Two-electron density-matrix bounds for triplet BH₂⁻, (6e, 6o)

The model geometry, chosen for the triplet, is C2v, with these bond lengths in Å: each B–H 1.23. Angle: H1–B–H2 127°. H is the Coulomb Hamiltonian of 6 electrons in the 6 natural orbitals of a ³B₁ CASSCF/cc-pVDZ solution, with 1 inner orbital (1 a₁) kept full. This finite model is defined by its integrals in double precision, and its lower bounds say nothing about the continuum.

Orbitals (C2v labels; main atomic weights):
1 (a₁): σ(B–H); H 1s 53%, B 2s 42%
2 (b₂): σ(B–H); H 1s 54%, B 2p 46%
3 (a₁): on B; B 2p 72%, B 2s 23%
4 (b₁): B 2pπ
5 (a₁): σ*(B–H); H 1s 45%, B 2s 35%
6 (b₂): σ*(B–H); B 2p 52%, H 1s 46%

The determinant Φ with occupations |221100⟩ and unpaired spins up lies at −25.7201 hartree. E is H's lowest triplet eigenvalue, in millihartree (mEh) from there, and −E will be called the correlation energy. How closely does each positivity condition bound E, and what does it forbid?

Energy bounds are rounded outwards (lower ones down, upper ones up). The gaps and percentages that follow come from the printed numbers, and are rounded down where marked ≥.

⟨H⟩ is linear in the one- and two-electron density matrices (the moments), so its minimum under conditions that every state obeys is a lower bound, here certified in interval arithmetic. The minimizing moments are called the optimum. With annihilators a, occupations n = a†a and their total N, ⟨B†B⟩ ≥ 0 for any linear combination B of monomials aa (D), a†a† (Q) or a†a (G). For aaa (T1) or a†aa (T2), the three-electron terms cancel in ⟨B†B + BB†⟩ ≥ 0. With S_z = S = 1, the sum rules are ⟨X(N↑ − 4)⟩ = ⟨X(N↓ − 2)⟩ = ⟨XS₊⟩ = 0 for X = 1 or a†a. They fix 6 ↑↑, 8 ↑↓ and 1 ↓↓ electron pairs, and 1, 8 and 6 hole pairs. The 314 distinct moments fill blocks of these sizes.
operators | A₁ | A₂ | B₁ | B₂
D, Q, ΔS_z = 0 | 14 | 4 | 6 | 12
D, Q, ΔS_z = ±1 | 4 | 2 | 3 | 6
G, ΔS_z = 0 | 28 | 8 | 12 | 24
G, ΔS_z = ±1 | 14 | 4 | 6 | 12
T1, ΔS_z = ±1/2 | 27 | 18 | 17 | 28
T1, ΔS_z = ±3/2 | 4 | 6 | 4 | 6
T2, ΔS_z = ±1/2 | 99 | 54 | 57 | 96
T2, ΔS_z = ±3/2 | 27 | 18 | 17 | 28

H couples Φ by V = 114 mEh to a function with occupations |111111⟩ that lies Δ = 1868 above it, so those two alone reach about Δ/2 − √(V² + Δ²/4) = −6.9. Full CI (51 ³B₁ functions) gives a state Ψ with the leading weights |221100⟩ 0.976, |111111⟩ 0.0062, |121110⟩ 0.0037, |201120⟩ 0.0032, |021120⟩ 0.0029, |201102⟩ 0.0028 and occupations 1.981, 1.977, 1.000, 1.000, 0.025, 0.016. Ψ proves E ≤ −30.4151 and is numerically exact, so a lower bound's gap to that is its own slack. Among cheaper upper bounds, CISD (32 functions) gives −30.03 and CISDT (48 functions) gives −30.20, with excitations counted by orbital occupations.

In the ladder, Pauli caps each spin orbital at one electron. An eigenvalue is the least value of a condition's mean square over B with coefficients of norm 1, and the last column has those below −10⁻⁵ of the next two conditions, at each optimum.
conditions | E ≥ | gap | gap over −E | seconds | eigenvalues
D | −2011 | 1980.5849 | 6512% | 0.07 | Q −2.0, G −6.4
D+Pauli | −871 | 840.5849 | 2764% | 0.06 | Q −0.97, G −3.1
DQ | −50.9 | 20.4849 | 67% | 0.09 | G −0.072, T1 −0.034
DG | −33.56 | 3.1449 | 10% | 0.1 | Q −0.0056, T1 −0.0075
DQG | −32.239 | 1.8239 | 6.0% | 0.2 | T1 −0.0032, T2 −0.0058
DQG+T1 | −30.5148 | 0.0997 | 0.33% | 0.3 | T2 −0.00027
DQG+T2 | −30.4176 | 0.0025 | 0.0082% | 1.4 | –
DQG+T1+T2 | −30.4171 | 0.0020 | 0.0066% | 1.2 | –

D alone lets orbital 2 [σ(B–H)] hold 2.98 electrons, and Pauli closes 58% of the D gap.

The D+Pauli optimum violates Q, for example on orbitals 2 [σ(B–H)] and 4 [B 2pπ]. For B = a†₂↑a†₄↑, B†B = (1−n₂↑)(1−n₄↑) = 1 − n₂↑ − n₄↑ + n₂↑n₄↑ has the rounded mean 0.000 in Ψ, but −0.757 in that optimum. In all, Q closes 98% of the D+Pauli gap. Imposing this inequality alone gives E ≥ −861, or 1.2% of the gain from Q. All of Q on these 2 orbitals gives E ≥ −858, or 1.6% of that gain.

The DQ optimum violates G, for example on orbitals 1, 2 [σ(B–H)]. Take B₁ = a†₂↑a₁↓ and B₂ = a†₁↑a₂↓.
rounded mean of | Ψ | DQ
B₁†B₁ = n₁↓(1−n₂↑) = n₁↓ − n₁↓n₂↑ | 0.007 | −0.004
B₂†B₂ = (1−n₁↑)n₂↓ = n₂↓ − n₁↑n₂↓ | 0.004 | −0.004
B₁†B₂ = a†₁↓a₂↑a†₁↑a₂↓ = −a†₁↑a†₁↓a₂↓a₂↑ | −0.005 | −0.010
The last column's −0.004 for B₁ is already impossible, and the cross term makes it worse. For B = B₁ + B₂, ⟨B†B⟩ = −0.004 − 0.004 − 2×0.010 = −0.028, against 0.001 in Ψ. In all, G closes 91% of the DQ gap. Imposing this 2×2 block alone gives E ≥ −48.97, or 10% of the gain from G. All of G on these 2 orbitals gives E ≥ −48.18, or 15% of that gain.

The DG optimum violates Q, for example on orbitals 1, 2 [σ(B–H)] and 5, 6 [σ*(B–H)]. Take B₁ = a†₂↑a†₆↑ and B₂ = a†₁↑a†₅↑.
rounded mean of | Ψ | DG
B₁†B₁ = (1−n₂↑)(1−n₆↑) = 1 − n₂↑ − n₆↑ + n₂↑n₆↑ | 0.0051 | 0.0025
B₂†B₂ = (1−n₁↑)(1−n₅↑) = 1 − n₁↑ − n₅↑ + n₁↑n₅↑ | 0.0022 | 0.0007
B₁†B₂ = a₆↑a₂↑a†₁↑a†₅↑ = a†₁↑a†₅↑a₆↑a₂↑ | 0.0033 | 0.0033
In the last column the cross term's size exceeds the Cauchy–Schwarz limit √(0.0025×0.0007) = 0.0013. For B = B₁ − B₂, ⟨B†B⟩ = 0.0025 + 0.0007 − 2×0.0033 = −0.0034, against 0.0007 in Ψ. In all, Q closes 42% of the DG gap. Imposing this 2×2 block alone gives E ≥ −33.33, or 17% of the gain from Q. All of Q on these 4 orbitals gives E ≥ −32.94, or 47% of that gain.

The DQG optimum violates T1, for example on orbitals 2 [σ(B–H)], 3 [on B] and 5, 6 [σ*(B–H)]. Take B₁ = a₆↓a₃↓a₂↑ and B₂ = a₆↓a₅↓a₂↑ (braces are anticommutators).
rounded mean of | Ψ | DQG
{B₁†, B₁} = n₂↑n₃↓n₆↓ + (1−n₂↑)(1−n₃↓)(1−n₆↓) = 1 − n₂↑ − n₃↓ − n₆↓ + n₂↑n₃↓ + n₂↑n₆↓ + n₃↓n₆↓ | 0.0056 | 0.0040
{B₂†, B₂} = n₂↑n₅↓n₆↓ + (1−n₂↑)(1−n₅↓)(1−n₆↓) | 0.0018 | 0.0014
{B₁†, B₂} = [n₂↑n₆↓ − (1−n₂↑)(1−n₆↓)]a†₃↓a₅↓ = −(1 − n₂↑ − n₆↓)a†₃↓a₅↓ | 0.0024 | 0.0038
In the last column the cross term's size exceeds the Cauchy–Schwarz limit √(0.0040×0.0014) = 0.0024. For B = B₁ − B₂, ⟨B†B + BB†⟩ = 0.0040 + 0.0014 − 2×0.0038 = −0.0022, against 0.0026 in Ψ. In all, T1 closes 95% of the DQG gap. Imposing this 2×2 block alone gives E ≥ −32.193, or 2.7% of the gain from T1. All of T1 on these 4 orbitals gives E ≥ −31.987, or 15% of that gain.

The DQG optimum violates T2, for example on orbitals 1, 2 [σ(B–H)], 3 [on B] and 5 [σ*(B–H)]. Take B₁ = a†₃↓a₂↓a₁↓, B₂ = a†₅↓a₂↓a₁↓ and B₃ = a†₂↑a₅↑a₁↓.
rounded mean of | Ψ | DQG
{B₁†, B₁} = n₁↓n₂↓(1−n₃↓) + (1−n₁↓)(1−n₂↓)n₃↓ = n₃↓ + n₁↓n₂↓ − n₁↓n₃↓ − n₂↓n₃↓ | 0.9775 | 0.9811
{B₂†, B₂} = n₁↓n₂↓(1−n₅↓) + (1−n₁↓)(1−n₂↓)n₅↓ | 0.9776 | 0.9811
{B₃†, B₃} = n₁↓(1−n₂↑)n₅↑ + (1−n₁↓)n₂↑(1−n₅↑) | 0.0055 | 0.0035
{B₁†, B₂} = −[n₁↓n₂↓ − (1−n₁↓)(1−n₂↓)]a†₅↓a₃↓ = (1 − n₁↓ − n₂↓)a†₅↓a₃↓ | −0.0001 | −0.0005
{B₁†, B₃} = −[n₁↓ + (1−n₁↓)]a†₂↑a†₂↓a₅↑a₃↓ = −a†₂↑a†₂↓a₅↑a₃↓ | 0.0235 | 0.0319
{B₂†, B₃} = [n₁↓ + (1−n₁↓)]a†₂↑a†₂↓a₅↓a₅↑ = a†₂↑a†₂↓a₅↓a₅↑ | −0.0562 | −0.0601
For B = B₁ − B₂ − 20B₃, the last column gives ⟨B†B + BB†⟩ = 0.9811 + 0.9811 + 400×0.0035 + 2×0.0005 − 40×0.0319 − 40×0.0601 = −0.3168, against 0.9673 in Ψ. In all, T2 closes 99.9% of the DQG gap. Imposing this 3×3 block alone gives E ≥ −32.216, or 1.3% of the gain from T2. All of T2 on these 4 orbitals gives E ≥ −31.770, or 26% of that gain.

The DQG+T1 optimum violates T2, for example on orbitals 2 [σ(B–H)] and 4 [B 2pπ]. For B = a†₂↑a₄↓a₄↑, {B†, B} = (1−n₂↑)n₄↑n₄↓ + n₂↑(1−n₄↑)(1−n₄↓) = n₂↑ − n₂↑n₄↑ − n₂↑n₄↓ + n₄↑n₄↓ has the rounded mean 0.000000 in Ψ, but −0.000006 in that optimum. In all, T2 closes 98% of the DQG+T1 gap. Imposing this inequality alone gains next to nothing. All of T2 on these 2 orbitals gains next to nothing.

The optima's moments, here and above, are uncertified. In this selection, n with no arrow counts both spins, and S is an orbital's spin.
rounded mean of | Ψ | DQG+T1+T2 | DQG+T1 | DQG | DQ
n₁ | 1.981 | 1.981 | 1.981 | 1.980 | 1.971
n₂ | 1.977 | 1.977 | 1.977 | 1.975 | 1.969
n₃ | 1.000 | 1.000 | 1.000 | 1.002 | 1.002
n₄ | 1.000 | 1.000 | 1.000 | 1.000 | 1.000
n₅ | 0.025 | 0.025 | 0.025 | 0.025 | 0.030
n₆ | 0.016 | 0.016 | 0.016 | 0.018 | 0.029
a†₅↑a†₅↓a₂↓a₂↑ | −0.056 | −0.056 | −0.056 | −0.060 | −0.064
a†₅↑a†₅↓a₁↓a₁↑ | −0.054 | −0.054 | −0.054 | −0.058 | −0.089
a†₆↑a†₆↓a₂↓a₂↑ | −0.053 | −0.053 | −0.053 | −0.054 | −0.101
S₃·S₄ | 0.248 | 0.248 | 0.248 | 0.248 | 0.248
S₁·S₂ | −0.005 | −0.005 | −0.005 | −0.003 | −0.003

So −30.4171 ≤ E ≤ −30.4151. CISD provably holds at least 30.03/32.239 ≥ 93.1% of the correlation energy by DQG, and 30.03/30.4171 ≥ 98.7% by DQG+T1+T2.